Bounds on the magnetization curve of the spin-1 Heisenberg antiferromagnet on the pendant-spin simple cubic lattice, J = (1, 2/3)

Spins 1 sit on the infinite simple cubic lattice with one extra site hanging from every site. Its 3D cell has two sites (A, B), and A(1,0,0) is A shifted by (1,0,0) cells. Each cell's four bonds form two symmetry classes:
class 1, J₁ = 1: A–A(1,0,0), A–A(0,1,0), A–A(0,0,1) (making a connected net)
class 2, J₂ = 2/3: A–B (to the pendant sites, making dimers)
H = Σ J Sᵢ·Sⱼ − h Σ Sᶻᵢ counts each bond once, with ħ = 1. Bound the ground-state energy per site e at every h ≥ 0, and the field h* at which all spins become polarized.

Decimal bounds and ranges are rounded outwards (lower ends down, upper ends up). Gaps and the trial energy's size come from the rounded bounds.

Let c₁, c₂ be the mean of ⟨S·S⟩ over each class, and m that of ⟨Sᶻ⟩, which by site letter is m = (1/2)m(A) + (1/2)m(B). Then e = (3/2)c₁ + (1/3)c₂ − hm. A piece with total spin T has Tᶻ ≤ T, so any rising line under its levels, plotted against T, is an operator inequality in Tᶻ. Averaged over the piece's symmetry copies, it holds for these means in any state. S₁, S₂, … are a piece's spins as listed, and a sum of spins shares its letter with its quantum number.

The bond A–A(1,0,0) has levels −2, −1, 1 at T = 0, 1, 2, so c₁ ≥ max[−2, 2m(A) − 2, 4m(A) − 3].
The bond A–B likewise gives c₂ ≥ max[−2, m(A) + m(B) − 2, 2m(A) + 2m(B) − 3].
(a) On the square {A, A(1,1,0), A(1,0,0), A(0,1,0)} (opposite corners first), K = S₁+S₂, L = S₃+S₄ and T = K+L give K·L = (1/2)T(T+1) − (1/2)L(L+1) − (1/2)K(K+1). Its lowest level for each T is −6, −5, −3, 0, 4 at T = 0, 1, 2, 3, 4, and Tᶻ averages to 4m(A). So
  4c₁ ≥ max[−6, 4m(A) − 6, 8m(A) − 7, 12m(A) − 9, 16m(A) − 12].
(b) On the six-arm star {A, A(1,0,0), A(−1,0,0), A(0,1,0), A(0,−1,0), A(0,0,1), A(0,0,−1)}, K = S₂+…+S₇ and T = S₁+K give S₁·K = (1/2)T(T+1) − (1/2)K(K+1) − 1. Its lowest level for each T is −2, −3, −4, −5, −6, −7, −1, 6 at T = 0, 1, 2, 3, 4, 5, 6, 7, and Tᶻ averages to 7m(A). So
  6c₁ ≥ max[−7, 42m(A) − 37, 49m(A) − 43].
(c) On the seven-arm star {A, B, A(1,0,0), A(−1,0,0), A(0,1,0), A(0,−1,0), A(0,0,1), A(0,0,−1)}, K = S₂+…+S₈ and T = S₁+K give S₁·K = (1/2)T(T+1) − (1/2)K(K+1) − 1. Its lowest level for each T is −2, −3, −4, −5, −6, −7, −8, −1, 7 at T = 0, 1, 2, 3, 4, 5, 6, 7, 8, and Tᶻ averages to 7m(A) + m(B). So
  6c₁ + c₂ ≥ max[−8, 49m(A) + 7m(B) − 50, 56m(A) + 8m(B) − 57].

Minimizing e under these, with c₁ ≤ 1, c₂ ≤ 1, |m(A)| ≤ 1 and |m(B)| ≤ 1, gives a broken line:
h | optimal c₁, c₂ | optimal m(A), m(B) | e ≥
0 to 1/6 | −1, −2 | 3/8, −3/8 | −13/6
1/6 to 4/3 | −7/6, −1 | 7/24, 17/24 | −25/12 − (1/2)h
4/3 to 22/3 | −7/6, −5/12 | 7/24, 1 | −17/9 − (31/48)h
22/3 to 31/3 | −3/4, 0 | 1/2, 1 | −9/8 − (3/4)h
31/3 to 40/3 | 0, 1/2 | 3/4, 1 | 1/6 − (7/8)h
above 40/3 | 1, 1 | 1, 1 | 11/6 − h
As e is concave in h, and its slope is at least −1, only the corners need proof, each by a positive combination of the inequalities. For example:
  h = 0: e = (1/12)c₂ + (1/4)(6c₁ + c₂) ≥ −1/6 − 2 = −13/6
  h = 22/3: e = 3(−m(B)) + (1/3)(c₂ − 2m(A) − 2m(B)) + (3/2)(c₁ − 2m(A)) ≥ −3 − 1 − 21/8 = −53/8
  h = 40/3: e = 6(−m(B)) + (3/2)(c₁ − 4m(A)) + (1/3)(c₂ − 2m(A) − 2m(B)) ≥ −6 − 9/2 − 1 = −23/2

Trial states give upper bounds. In the cone state the spins have azimuth 0° at A, 180° at B, advancing by 180°, 180° and 180° per cell along the axes, and one polar angle θ. So e ≤ −(11/6) sin²θ + (11/6) cos²θ − h cos θ, which is least at cos θ = (3/22)h, up to 1.
State 1 has all spins up: c₁ = 1, c₂ = 1 and m = 1, so e ≤ 11/6 − h.

The pieces are added one at a time below. Gaps are relative to 1.833, the size of the trial energy at h = 0. The last column is what the inequalities allow once e is at most the trial energy, before that is rounded.
h | e ≥ from bonds | with (a) | with (b) | with (c) | e ≤ | gap | m over its saturated value
0 | −3.667 | −2.917 | −2.417 | −2.167 | −1.833 (cone) | 18% | ≤ 0.66
2 | −4.334 | −3.584 | −3.181 | −3.181 | −2.106 (cone) | 59% | ≤ 0.82
4 | −5.334 | −4.584 | −4.473 | −4.473 | −2.924 (cone) | 85% | 0.19 to 0.92
6 | −6.334 | −5.792 | −5.764 | −5.764 | −4.287 (cone) | 81% | 0.36 to 0.99
8 | −7.500 | −7.125 | −7.125 | −7.125 | −6.166 (state 1) | 52% | 0.51 to 1.00
10 | −9.000 | −8.625 | −8.625 | −8.625 | −8.166 (state 1) | 25% | 0.62 to 1.00
12 | −10.500 | −10.334 | −10.334 | −10.334 | −10.166 (state 1) | 9.2% | 0.77 to 1.00

Above h = 40/3 the lower bound equals the polarized state's energy, so h* ≤ 40/3. The cone is lower than that state up to h = 22/3. Small tilts εu, with u = 1, 0 on A, B and reversed with each step along the first, second or third axis, do better. As Σ(uᵢ − uⱼ)² is 12 and 1 by class, they change a cell's energy by ε²/2 times hΣSᵢuᵢ² − ΣJSᵢSⱼ(uᵢ − uⱼ)² = h − 38/3, which is negative for h < 38/3. So 12.666 ≤ h* ≤ 13.334.